Order of two Bloch levels at Γ in a tetragonal lattice with space group P4₂bc

A particle in the infinite continuum has H = −∇² + V, with

V = −0.8 C₁ + 0.6 C₂ − 0.8 C₃
C₁ = sin 2z
C₂ = cos 2x cos z − cos 2y cos z
C₃ = sin 2x sin y cos z + sin x sin 2y cos z

The coordinates are the phases bᵢ·r of the cell's reciprocal basis, so ∇² = ∂x² + ∂y² + 0.75∂z², with energies in units of ħ²b₁²/2m. Reciprocal vectors G = (h, j, l) have integer entries, and |G|² = h² + j² + 0.75l².

At Bloch vector k = (0, 0, 0), sector A is even under (x, y, z) → (−x + π, y + π, z), and odd under (x + π, −y + π, z). Sector B is odd under (−y + π, −x + π, z + π) and (−x + π, y + π, z). Bound their lowest levels, E_A and E_B, and Δ = E_B − E_A.

Bounds are rounded outwards (lower ones down, upper ones up), and each term in a sum's upper bound is rounded up. Percentages, and bounds on Δ for this V, come from the printed numbers.

Term by term V ≥ −(0.8×1 + 0.6×2 + 0.8×2) = −3.6, and subdividing the cell proves V ≥ v = −2.16.

Sector A has symmetrized waves of kinetic energy 1, 1.75, 1.75, …, of which nine are needed.

function | kinetic energy t | mean square
f₁ = sin x | 1 | 1/2
f₂ = sin x cos z | 1.75 | 1/4
f₃ = cos x sin y cos z | 2.75 | 1/8
f₄ = sin x sin 2z | 4 | 1/4
f₅ = sin 2y cos z | 4.75 | 1/4
f₆ = sin x cos 2y cos z | 5.75 | 1/8
f₇ = cos 2x sin 2y cos z | 8.75 | 1/8
f₈ = sin 3x cos z | 9.75 | 1/4
f₉ = cos 3x sin y cos z | 10.75 | 1/8

C₁f₁ = f₄
C₂f₁ = −(1/2) f₂ − f₆ + (1/2) f₈
C₃f₁ = (1/2) f₃ + (1/2) f₅ − (1/2) f₇ − (1/2) f₉
Vf₁ = −0.3 f₂ − 0.4 f₃ − 0.8 f₄ − 0.4 f₅ − 0.6 f₆ + 0.4 f₇ + 0.3 f₈ + 0.4 f₉

So f₁ has energy θ = 1, and squared couplings (after normalization) w₂ = 0.3²/2 = 0.045, w₃ = 0.4²/4 = 0.04, w₄ = 0.8²/2 = 0.32, w₅ = 0.4²/2 = 0.08, w₆ = 0.6²/4 = 0.09, w₇ = 0.4²/4 = 0.04, w₈ = 0.3²/2 = 0.045 and w₉ = 0.4²/4 = 0.04. Orthogonal to f₁, H ≥ t + v ≥ 1.75 − 2.16 = −0.41. By the Schur complement, any E below −0.41 with Σ w/(t + v − E) ≤ θ − E is a lower bound. At E = −0.45 the sum is 0.045/0.04 + 0.04/1.04 + 0.32/2.29 + 0.08/3.04 + 0.09/4.04 + 0.04/7.04 + 0.045/8.04 + 0.04/9.04 ≤ 1.125 + 0.039 + 0.140 + 0.027 + 0.023 + 0.006 + 0.006 + 0.005 = 1.371, and θ − E = 1.45, so E_A ≥ −0.45. Temple's inequality gives nothing from f₁, since −0.41, the bound on the sector's second level, doesn't exceed θ. V averages 0 in f₄, so f₁ + u f₄ has energy (1 − 0.8 u + 2 u²)/(1 + 0.5 u²), and u = 0.26 gives E_A ≤ 0.90.

Sector B starts at t = 1, 1.75, 1.75, …, of which eight are needed.

function | t | mean square
g₁ = cos x + cos y | 1 | 1
g₂ = cos x cos z − cos y cos z | 1.75 | 1/2
g₃ = sin x sin y cos z | 2.75 | 1/8
g₄ = cos x sin 2z + cos y sin 2z | 4 | 1/2
g₅ = cos 2x cos y cos z − cos x cos 2y cos z | 5.75 | 1/4
g₆ = sin 2x sin 2y cos z | 8.75 | 1/8
g₇ = cos 3x cos z − cos 3y cos z | 9.75 | 1/2
g₈ = sin 3x sin y cos z + sin x sin 3y cos z | 10.75 | 1/4

C₁g₁ = g₄
C₂g₁ = (1/2) g₂ + g₅ + (1/2) g₇
C₃g₁ = g₃ + g₆ + (1/2) g₈
Vg₁ = 0.3 g₂ − 0.8 g₃ − 0.8 g₄ + 0.6 g₅ − 0.8 g₆ + 0.3 g₇ − 0.4 g₈

Here θ = 1, and w₂ = 0.3²/2 = 0.045, w₃ = 0.8²/8 = 0.08, w₄ = 0.8²/2 = 0.32, w₅ = 0.6²/4 = 0.09, w₆ = 0.8²/8 = 0.08, w₇ = 0.3²/2 = 0.045 and w₈ = 0.4²/4 = 0.04. E must stay below 1.75 − 2.16 = −0.41. At E = −0.45 the sum is 0.045/0.04 + 0.08/1.04 + 0.32/2.29 + 0.09/4.04 + 0.08/7.04 + 0.045/8.04 + 0.04/9.04 ≤ 1.125 + 0.077 + 0.140 + 0.023 + 0.012 + 0.006 + 0.005 = 1.388, and θ − E = 1.45, so E_B ≥ −0.45. Temple fails, as −0.41 ≤ θ. V averages 0 in g₄, so g₁ + u g₄ has energy (1 − 0.8 u + 2 u²)/(1 + 0.5 u²), and u = 0.26 gives E_B ≤ 0.90.

So far −1.35 ≤ Δ ≤ 1.35, which leaves the order open. Now let P project on a sector's n functions of least kinetic energy, listed above or not. Ritz's upper bound ignores the rest. Schur's lower bound keeps the couplings to them, but lowers V to −2.16 among them. Aronszajn's lowers W = V + 2.16 ≥ 0 to WP(PWP)⁻¹PW, and also bounds the second level, which Temple's inequality needs.

sector | n | Ritz (upper) | Schur | Aronszajn | Temple | (upper − best lower)/splitting | time
A | 1 | 1.00 | −0.45 | −0.43 | no bound | 3.0×10⁴% | 4 ms
A | 3 | 0.93 | −0.19 | −0.17 | no bound | 2.3×10⁴% | 4 ms
A | 9 | 0.808 | 0.710 | 0.717 | −0.084 | 1936% | 5 ms
A | 21 | 0.770 | 0.740 | 0.742 | 0.363 | 596% | 7 ms
A | 49 | 0.7491 | 0.7472 | 0.7472 | 0.7079 | 40% | 13 ms
A | 111 | 0.747535 | 0.747498 | 0.747498 | 0.746020 | 0.79% | 37 ms
A | 245 | 0.74750174 | 0.74750161 | 0.74750161 | 0.74749353 | 0.0028% | 0.2 s
B | 1 | 1.00 | −0.45 | −0.43 | no bound | 3.0×10⁴% | 4 ms
B | 3 | 0.93 | 0.35 | 0.41 | no bound | 1.1×10⁴% | 4 ms
B | 7 | 0.790 | 0.722 | 0.726 | 0.214 | 1361% | 5 ms
B | 18 | 0.755 | 0.739 | 0.740 | 0.563 | 319% | 6 ms
B | 41 | 0.74297 | 0.74277 | 0.74278 | 0.73793 | 4.0% | 9 ms
B | 96 | 0.7428030 | 0.7428001 | 0.7428001 | 0.7426772 | 0.062% | 25 ms
B | 213 | 0.74280035 | 0.74280034 | 0.74280034 | 0.74280020 | 0.00021% | 93 ms

Hence −0.00470140 ≤ Δ ≤ −0.00470126, and B is lower. Among all the levels at this k (uncertified), E_A is shared by bands 4 and 5 and E_B is band 3.

First-order perturbation theory gives Δ = 0, missing the splitting. Second order gives 1 − 0.045/0.75 − 0.04/1.75 − 0.32/3 − 0.08/3.75 − 0.09/4.75 − 0.04/7.75 − 0.045/8.75 − 0.04/9.75 ≈ 0.75579 for A, which is provably too high, by about 176% of |Δ|. For B it gives 1 − 0.045/0.75 − 0.08/1.75 − 0.32/3 − 0.09/4.75 − 0.08/7.75 − 0.045/8.75 − 0.04/9.75 ≈ 0.74910, which is provably too high, by about 134% of |Δ|.

By Hellmann–Feynman, ⟨C⟩ is a level's slope in that term's amplitude. Every term has mean 0 in f₁ and g₁. The means in the converged states are uncertified, and the last column is proved.

term | mean in state A | in state B | Δ without the term
C₁ | 0.28 | 0.28 | [−0.00505, −0.00504]
C₂ | −0.29 | −0.29 | [−0.00735, −0.00734]
C₃ | 0.13 | 0.14 | [−0.000001, 0.000001]